Weighted clusters for the spin-1/2 XXZ model on a four-coordinated cubic net, Δ = −0.25

Spins 1/2 sit on an infinite four-coordinated cubic net. Its 3D cell has twelve sites (A1 to A12), and A4(−1,0,0) is A4 shifted by (−1,0,0) cells. Each cell's 24 bonds are equivalent, with J = 1: A1–A2, A1–A3, A1–A4(−1,0,0), A1–A9(0,1,0), A2–A8, A2–A9, A2–A12, A3–A4, A3–A5, A3–A8, A4–A6, A4–A11(0,0,−1), A5–A6, A5–A7(0,1,0), A5–A8(1,1,1), A6–A7, A6–A11, A7–A10, A7–A12(1,0,0), A8–A12(0,0,−1), A9–A10, A9–A11(−1,−1,−1), A10–A11, A10–A12.
H = Σ J (SˣᵢSˣⱼ + SʸᵢSʸⱼ + Δ SᶻᵢSᶻⱼ) counts each bond once, with Δ = −0.25 and ħ = 1. Bound the ground-state energy per site, e.

Bounds are rounded outwards (lower ones down, upper ones up). Unless stated otherwise, gaps and percentages come from the printed numbers.

Let t be the mean of ⟨SˣSˣ + SʸSʸ⟩ over the bonds and z that of ⟨SᶻSᶻ⟩ over the bonds. Then e = 2t − 0.5 z. One bond splits by its total Sᶻ, with levels −0.4375, 0.5625, −0.0625. Term by term, e ≥ −2 × 0.4375 = −0.8750.

Any state bounds e from above. These repeat a unit along the given cell vectors, perhaps with commuting or disjoint gates on top, so that interval arithmetic can evaluate them on the infinite lattice.
optimized unit | repeated by | e ≤
24 unentangled spins | (1,1,0) (1,0,1) (0,1,1) | −0.5 + 10⁻⁶
24 spins with 48 commuting gates exp(−iθSᶻSᶻ), one a bond, in local axes | (1,1,0) (1,0,1) (0,1,1) | −0.5227
one 13-site and one 11-site cluster | (1,1,0) (1,0,1) (0,1,1) | −0.5153
one 13-site and one 11-site cluster joined by three 4-site and three 3-site gates | (1,1,0) (1,0,1) (0,1,1) | −0.5237

For Anderson's cluster bound, spread one cell's total couplings, 24 for t and −6 for z, over the matching terms in a cluster, to make an operator W. Averaged over its symmetry copies, ⟨W⟩ = 12e in the ground state, so e ≥ λ/12 for its lowest eigenvalue λ. The weights can be tuned, and other terms added with weights that cancel over equivalent places, since neither changes that average. These are six of 46 clusters tried with tuned weights, each the best trade-off of bound and simplicity in its size range, except V, picked as a weaker contrast:
I, A1 with its four neighbours: A1, A2, A3, A4(−1,0,0), A9(0,1,0)
II, A1 with its four neighbours and two further sites: A1, A9(0,1,0), A3, A4(−1,0,0), A2, A11(−1,0,−1), A6(−1,0,0)
III, A1 with its four neighbours and four further sites: A1, A9(0,1,0), A3, A4(−1,0,0), A2, A11(−1,0,−1), A8, A6(−1,0,0), A12
IV, a square with its eight neighbours: A1, A2, A8, A3, A4, A5, A9, A12, A4(−1,0,0), A9(0,1,0), A12(0,0,−1), A5(−1,−1,−1)
V, an octagon with four of its twelve neighbours: A1, A2, A9, A10, A11, A6, A4, A3, A5, A7, A8, A12
VI, a square with its eight neighbours and two further sites: A1, A2, A8, A3, A9(0,1,0), A12(0,0,−1), A9, A12, A4, A5, A4(−1,0,0), A5(−1,−1,−1), A7(−1,0,−1), A11(−1,0,−1)

The table has certified lower bounds on e, with the number of free weights in brackets. The gap is from a row's best bound to the best trial state's energy, relative to that energy's magnitude, 0.5237.
cluster | sites | bonds | equal weights | tuned weights | added pair terms | added four-site terms | gap | seconds
I | 5 | 4 | −0.5820 | none free | none free | none free | 11% | <0.1
II | 7 | 7 | −0.5784 | −0.5672 (12) | −0.5630 (28) | −0.5623 (173) | 7.4% | 0.6
III | 9 | 10 | −0.5766 | −0.5598 (8) | −0.5556 (22) | not run | 6.1% | 0.7
IV | 12 | 12 | −0.5602 | −0.5491 (2) | −0.5477 (4) | not run | 4.6% | 1
V | 12 | 16 | −0.5593 | none free | −0.5508 (2) | −0.5508 (3) | 5.2% | 1
VI | 14 | 16 | −0.5674 | −0.5472 (6) | −0.5438 (32) | not run | 3.8% | 8
On VI, tuned weights close 46% of the gap from −0.5674 and added pair terms 7.8%.

Number the sites of IV from 1 to 12. Each row's terms share its weight evenly.
for | terms | equal weight | mean in a ground state of that W | tuned weight
t | 1–2, 1–4, 2–3, 3–4 | 8 | −0.251 | 18.2
t | 1–9, 1–10, 2–7, 2–8, 3–11, 3–12, 4–5, 4–6 | 16 | −0.315 | 5.8
z | 1–2, 1–4, 2–3, 3–4 | −2 | −0.027 | −11
z | 1–9, 1–10, 2–7, 2–8, 3–11, 3–12, 4–5, 4–6 | −4 | −0.067 | 5
Equal weights let t be −0.315 on 1–9 but −0.251 on the equivalent 1–2. Tuning gives these two terms the weights 0.73 and 4.6, and both means become −0.285 in a mixture of the tuned W's lowest states. For total Sᶻ = 0, 1, 2, 3, 4, W's lowest levels are −6.5891, −6.5485, −6.4162, −6.1443, −5.5393, and no other sector goes below the least of them. With these rounded weights, interval Cholesky factorization proves W ≥ −6.5892, so e ≥ −0.5491.

That optimum still tells apart operators that the lattice makes equivalent. Added terms equalize the sets (a) and (b) in turn.
set | added terms | mean just before its turn | weight
(a) | SˣSˣ + SʸSʸ on 1–3, 2–4 | 0.263 | −3.37
(a) | SˣSˣ + SʸSʸ on 5–6, 7–8, 9–10, 11–12 | 0.270 | 3.37
(b) | Sᶻ₁Sᶻ₃, Sᶻ₂Sᶻ₄ | −0.018 | −2.22
(b) | Sᶻ₅Sᶻ₆, Sᶻ₇Sᶻ₈, Sᶻ₉Sᶻ₁₀, Sᶻ₁₁Sᶻ₁₂ | −0.011 | 2.22
The four earlier weights are now 10.46, 13.54, −2.01, −3.99. With this rounding, W ≥ −6.5720, so e ≥ −0.5477, a gain of 0.0014. With unrounded weights, the two steps bring 19% and 81% of the gain.

The best lower bound is the table's entry for VI with added pair terms, whose certificate isn't printed. So −0.5438 ≤ e ≤ −0.5237, which is 0.0237 to 0.0438 below the unentangled state's −0.5. Quantum Monte Carlo on 768 sites at temperature 1/40 gives an uncertified −0.5278 ± 0.0001, 80% of the way from the lower bound to the upper.
uncertified mean | optimum of cluster VI | best trial state | difference × coefficient in e
t | −0.2817 | −0.2693 | 0.0248
z | −0.0395 | −0.0296 | −0.0050
The last column adds up to 0.0198, which differs from cluster VI's gap of 0.0201 owing to rounding.

Retuning cluster IV, without added terms, at other values of Δ gives these bounds, beside its uncertified means:
Δ | e ≥ | t | z
−0.85 | −0.5075 | −0.28 | −0.03
−0.65 | −0.5192 | −0.28 | −0.03
−0.45 | −0.5330 | −0.28 | −0.04
−0.05 | −0.5676 | −0.29 | −0.05
0.15 | −0.5886 | −0.29 | −0.06
0.55 | −0.6398 | −0.28 | −0.07
Used as a trial state at another Δ, the original ground state has energy e + (2z)(Δ + 0.25), which can't be below that row's bound. Since e ≤ −0.5237, Δ = 0.55 gives z ≥ (−0.6398 + 0.5237)/1.6 ≥ −0.073 and Δ = −0.85 gives z ≤ (−0.5075 + 0.5237)/(−1.2) ≤ −0.013.